Frustrating spins 1/2 on a square antiprism

All 8 sites have spin s = 1/2. H = Σ J Sᵢ·Sⱼ over 16 bonds:
J = 1 on 1–5, 1–6, 2–6, 2–7, 3–7, 3–8, 4–5, 4–8
J = x on 1–2, 1–4, 2–3, 3–4, 5–6, 5–8, 6–7, 7–8
As x rises from 0, bound the first point x* at which the ground state's total spin changes.

Bounds are rounded outwards (lower ones down, upper ones up), and the intercepts and slopes of the states' lines are rounded up.

Write H = A + xB. For x ≤ 0, Lieb–Mattis applies to the sublattices {1,2,3,4} and {5,6,7,8}, of spins 4×1/2 = 2 and 4×1/2 = 2, so S = 0. Let E be the lowest energy with S = 0, and F that of the other 4 sectors. Certified diagonalization (<0.1 s) gives, at x = 0:
S | multiplets | energy ≥ | slope ⟨B⟩ ≤
0 | 14 | −3.652 | 1.567
1 | 28 | −3.129 | 1.402
2 | 20 | −1.802 | 1.656
3 | 7 | −0.001 | 2.001
The one sector left out has energy ≥ 1.999.

Split B into solvable pieces, with S(…) summing spins:
  S(1,3)·S(2,4) ≥ −1×(1 + 1) = −2; likewise S(5,7)·S(6,8)
So B ≥ −2×2 = −4. By Weyl, F ≥ −3.129 − 4x while E's state at x = 0 gives E ≤ −3.651 + 1.567x, so x* ≥ 0.522/5.567 ≥ 0.0937.

E and F are concave, so they lie above their chords and below their states' lines ⟨A⟩ + x⟨B⟩. The spin holds while one of E's lines is under F's chords, and has changed once one of F's lines is under E's chords.
x = 2: E ≥ −8.049 with line −0.106 − 3.971x, and F ≥ −6.061 (S = 1) with line −0.128 − 2.966x.
  −3.651 + 1.567x minus F's chord is −0.522 at 0 and 5.544 at 2, so x* ≥ 2×0.522/6.066 ≥ 0.17.
x = 1: E ≥ −4.129 with line −0.363 − 3.765x, and F ≥ −3.14 (S = 1) with line −0.329 − 2.809x.
  −3.651 + 1.567x minus F's chord is −0.522 at 0 and 1.056 at 1, so x* ≥ 1×0.522/1.578 ≥ 0.33.
x = 0.5: E ≥ −3.001 with line −2.571 − 0.857x, and F ≥ −2.596 (S = 1) with line −2.921 + 0.652x.
  [0, 0.5] is safe: at worst, where two of E's lines meet at 1.08/2.424, −2.952 < −2.655.
  [0.5, 1] is safe: at worst, where two of E's lines meet at 2.208/2.908, −3.221 < −2.879.
  [1, 2] is safe: at worst, at 1, −4.128 < −3.140.

So S = 0 for every x up to 2, and x* is larger, if it exists. Classical spins start to cant near 0.293. Further diagonalization finds a ground state with S = 0 at x = 3, 5 and 10.